A quantum dot of 15 unit cubes in three layers

Layer 1:
A · · ·
B C D E
F G H I
J K · ·

Layer 2:
· · · ·
· L M ·
· N · ·
· · · ·

Layer 3:
· · · ·
· · O ·
· · · ·
· · · ·

Layers are stacked along z, with x to the right and y up the page. Bound the lowest eigenvalue λ of the continuum −∇² in the union of A to O, with ψ = 0 on its surface. Where is the coarse lower bound's slack?

Bounds are rounded outwards (lower ones down, upper ones up). Gaps come from the printed bounds.

Enlarging the dot lowers λ, so the enclosing 4×4×3 box gives λ ≥ π²(1/16 + 1/16 + 1/9) ≥ 2.330. The ball of the same volume 15, with a radius just under 1.5300, lies lower too (Faber–Krahn), so λ ≥ π²/1.5300² ≥ 4.216. Along a wall-to-wall chord of length ℓ, the kinetic energy is at least π²/ℓ² per unit probability. Summed over the axis-parallel chords through a point, 1/ℓ² is 1/16 + 1/9 + 1/4 = 61/144 in C, D and G; 1/4 + 1/4 + 1/4 = 3/4 in L; 1/16 + 1/16 + 1 = 9/8 in B and F; 1/16 + 1/4 + 1 = 21/16 in E, H, I and J; 1/9 + 1/4 + 1 = 49/36 in K and M; 1/4 + 1/4 + 1 = 3/2 in N; and no less in A and O. So λ ≥ 61π²/144 ≥ 4.180.

A plane section, which costs at least its own lowest level (certified separately), can replace two of the chords. Each cube then pays for its section and for the chord normal to it.

normal | sections and their lower bounds | a cheapest cube | λ ≥
x | CGKLN 4.69; DHMO 9.35; ABFJ 10.48; EI 12.33 | C: 4.69 + π²/16 | 5.30
y | BCDELMO 4.30; FGHIN 8.03; JK 12.33; A 19.73 | B: 4.30 + π²/16 | 4.91
z | ABCDEFGHIJK 2.49; LMN 9.58; O 19.73 | D: 2.49 + π²/9 | 3.58

The inscribed 4×2×1 box BCDEFGHI gives λ ≤ 21π²/16 ≤ 12.96. A better trial state mixes the normalized ground states of four boxes, each extended by zero: u₁ on BCDEFGHI (4×2×1, level 12.96), u₂ on BCFGJK (2×3×1, level 13.44), u₃ on CDLM (2×1×2, level 14.81) and u₄ on CGLN (1×2×2, level 14.81). Where they overlap, (∫uᵢuⱼ, ∫∇uᵢ·∇uⱼ) is (0.486, 5.64) for u₁u₂; (0.305, 1.70) for u₁u₃; (0.347, 1.94) for u₁u₄; (0.0684, 0.0751) for u₂u₃; (0.291, 1.77) for u₂u₄; (0.360, 2.67) for u₃u₄. These are rounded to the safe side, and ψ = 10u₁ + 4u₂ + 7u₃ + 8u₄ has ∫ψ² ≥ 428.8744 and ∫|∇ψ|² ≤ 4600.6956, so λ ≤ 10.73.

Hersch's method gives each shared face its own number p, and adds p∫ψ² over that face to the energy on one side and −p∫ψ² on the other, which changes nothing in total. Each cube then separates into intervals with these Robin coefficients at their ends (∞ at walls), and λ is at least the lowest cube's level. The table gives each interval's two coefficients and its ground state, with rounded constants and coordinates measured within the cube, and adds up the exact levels, each rounded down.

cube | x ends: ground state | y | z | level ≥
A | (∞, ∞): sin(πx) | (−3.3, ∞): sinh(3.29(1−y)) | (∞, ∞): sin(πz) | 9.86 − 10.83 + 9.86 = 8.89
B | (∞, −1.7): sinh(1.55x) | (−0.2, 3.3): sin(1.07(1−y) + 0.31) | (∞, ∞): sin(πz) | −2.42 + 1.14 + 9.86 = 8.58
C | (1.7, 0.6): cos(1.33x − 0.91) | (0.2, ∞): sin(1.69(1−y)) | (∞, 0.8): sin(1.96z) | 1.77 + 2.85 + 3.83 = 8.45
D | (−0.6, 2.3): sin(0.451(1−x) + 0.19) | (0.8, ∞): sin(1.96(1−y)) | (∞, 1.2): sin(2.09z) | 0.20 + 3.83 + 4.37 = 8.40
E | (−2.3, ∞): sinh(2.25(1−x)) | (0.8, ∞): sin(1.96(1−y)) | (∞, ∞): sin(πz) | −5.06 + 3.83 + 9.86 = 8.63
F | (∞, −1.7): sinh(1.55x) | (1.3, 0.2): cos(1.07y − 0.88) | (∞, ∞): sin(πz) | −2.42 + 1.14 + 9.86 = 8.58
G | (1.7, 1.4): cos(1.56x − 0.83) | (2.4, −0.2): sin(0.982y + 0.39) | (∞, 1.7): sin(2.22z) | 2.43 + 0.96 + 4.94 = 8.33
H | (−1.4, 1.6): sinh(1.39(1−x) + 1.3) | (∞, −0.8): sin(0.759y) | (∞, ∞): sin(πz) | −1.93 + 0.57 + 9.86 = 8.50
I | (−1.6, ∞): sinh(1.43(1−x)) | (∞, −0.8): sin(0.759y) | (∞, ∞): sin(πz) | −2.04 + 0.57 + 9.86 = 8.39
J | (∞, −1.1): sinh(0.553x) | (∞, −1.3): sinh(0.978y) | (∞, ∞): sin(πz) | −0.31 − 0.96 + 9.86 = 8.59
K | (1.1, ∞): sin(2.06(1−x)) | (∞, −2.4): sinh(2.36y) | (∞, ∞): sin(πz) | 4.24 − 5.56 + 9.86 = 8.54
L | (∞, 1.1): sin(2.06x) | (0.6, ∞): sin(1.88(1−y)) | (−0.8, ∞): sin(0.759(1−z)) | 4.24 + 3.53 + 0.57 = 8.34
M | (−1.1, ∞): sinh(0.553(1−x)) | (∞, ∞): sin(πy) | (−1.2, 3.3): sinh(1.06(1−z) + 0.33) | −0.31 + 9.86 − 1.13 = 8.42
N | (∞, ∞): sin(πx) | (∞, −0.6): sin(1.05y) | (−1.7, ∞): sinh(1.55(1−z)) | 9.86 + 1.10 − 2.42 = 8.54
O | (∞, ∞): sin(πx) | (∞, ∞): sin(πy) | (−3.3, ∞): sinh(3.29(1−z)) | 9.86 + 9.86 − 10.83 = 8.89

Hence λ ≥ 8.33, set by G, which beats the planes' 5.30. Subdividing tightens this. Each row below uses the optimal p on its grid for the lower bound, and Rayleigh–Ritz with piecewise triquadratic functions for the upper one. Graded parts grow as 1:3:5 from both ends.

parts per side | numbers p | functions | lower | upper | gap/upper | time
1 | 20 | 41 | 8.43 | 9.67 | 13% | 10 ms
2 equal | 260 | 603 | 8.67 | 9.45 | 8.3% | 40 ms
4 equal | 2480 | 6167 | 8.98 | 9.36 | 4.1% | 0.7 s
4 graded | 2480 | 6167 | 9.08 | 9.34 | 2.8% | 0.8 s
6 graded | 8820 | 22451 | 9.18 | 9.32 | 1.5% | 8.0 s

With undivided cubes, the best p makes all 15 levels equal, and their Lagrange multipliers act as probabilities. On the best trial state the 15 inequalities have a total slack of 9.32 − 8.43 ≈ 0.89. The shares, uncertified, are:

cube | multiplier | trial probability | slack
C | 23.1% | 27.7% | 17.6%
G | 26.6% | 26.6% | 31.1%
D | 11.4% | 11.7% | 15.0%
L | 12.0% | 10.9% | 14.8%
N | 7.0% | 5.8% | 5.2%
H | 5.9% | 5.6% | 5.1%
M | 5.0% | 3.5% | 4.9%
F | 3.7% | 3.5% | 2.0%
B | 2.6% | 2.6% | 2.7%
K | 1.3% | 1.0% | 1.1%
J | 0.5% | 0.4% | <0.1%
the other four together | 0.9% | 0.7% | 0.5%